An electron in a tetragonal nanocrystal with 16 facets

In nm, the crystal is cut out by 2x + z ≤ 15 and x + y + 2z ≤ 18, with their images under all sign changes and the exchange of x and y. Bound the lowest eigenvalue λ of the continuum −∇² with hard walls, and the confinement energy 38.1λ/m meV for an effective mass of m = 0.13 electron masses.

Bounds are rounded outwards (lower ones down, upper ones up). Gaps, percentages and energies in meV come from the printed bounds.

facet | copies | corners | area | distance from (0, 0, 0) | copies×area/distance
2x + z = 15 | 8 | (15/2, −15/2, 0), (15/2, 15/2, 0), (6, 6, 3), (4, 0, 7), (6, −6, 3) | 129√5/4 | 3√5 | 86
x + y + 2z = 18 | 8 | (0, 0, 9), (4, 0, 7), (6, 6, 3), (0, 4, 7) | 12√6 | 3√6 | 32

The volume is 1290 + 576 = 1866, and a ball of that volume has a lower level (Faber–Krahn), so λ ≥ 0.1692. A trial state that is constant on scaled copies of the surface gives λ ≤ π²Σ(area/distance)/(3×volume) ≈ π²×118.00/(3×1866.0), at most 0.2081.

The section at height z or −z has the area S = 225 − 30z + z² for 0 ≤ z ≤ 3, 207 − 18z − z² for 3 ≤ z ≤ 7 and 648 − 144z + 8z² for 7 ≤ z ≤ 9. By Faber–Krahn in the plane it costs at least V = (2.4048255…)²π/S, so the lowest level of −f″ + Vf is a lower bound. With each slab's least V, integrate −f″ + Vf = 0.152f downwards from f(9) = 0:

down to z | largest S | V ≥ | −f′/f
8.5 | 2.000 | 9.08 | 3.31
8 | 8.000 | 2.27 | 1.75
7.5 | 18.00 | 1.00 | 1.18
7 | 32.00 | 0.567 | 0.879
6.5 | 47.75 | 0.380 | 0.692
6 | 63.00 | 0.288 | 0.566
5.5 | 77.75 | 0.233 | 0.473
5 | 92.00 | 0.197 | 0.401
4.5 | 105.8 | 0.171 | 0.342
4 | 119.0 | 0.152 | 0.292
3.5 | 131.8 | 0.137 | 0.248
3 | 144.0 | 0.126 | 0.209
2.5 | 156.3 | 0.116 | 0.173
2 | 169.0 | 0.107 | 0.138
1.5 | 182.3 | 0.0996 | 0.105
1 | 196.0 | 0.0926 | 0.071
0.5 | 210.25 | 0.0864 | 0.037
0 | 225.0 | 0.0807 | 0.0010

With no node and f still growing at the middle, λ ≥ 0.152. Among states even under x → −x, y → −y and z → −z, Liu's Crouzeix–Raviart bound (9394 faces) puts the first two levels above 0.171 and 0.485. Given the second, Lehmann–Goerisch turns each Ritz upper bound into a lower one, here with polynomials on 62 tetrahedra:

degree | functions | lower | upper | gap/upper | time
2 | 91 | 0.1785 | 0.1826 | 2.2% | 20 ms
3 | 296 | 0.17994 | 0.18011 | 0.094% | 40 ms
4 | 690 | 0.180001 | 0.180034 | 0.018% | 80 ms
6 | 2293 | 0.1800143 | 0.1800193 | 0.0028% | 0.5 s

With 0.1800143 ≤ λ ≤ 0.1800193, the energy is 52.7580 to 52.7596 meV, of which Faber–Krahn proves 94% and the slices 84%. The lowest level that is odd under x → −x lies in [0.366697, 0.366788], by the same method, so it is 54.710 to 54.740 meV higher. The lowest level that is odd under z → −z lies in [0.36084, 0.36098], by the same method, so it is 52.994 to 53.037 meV higher.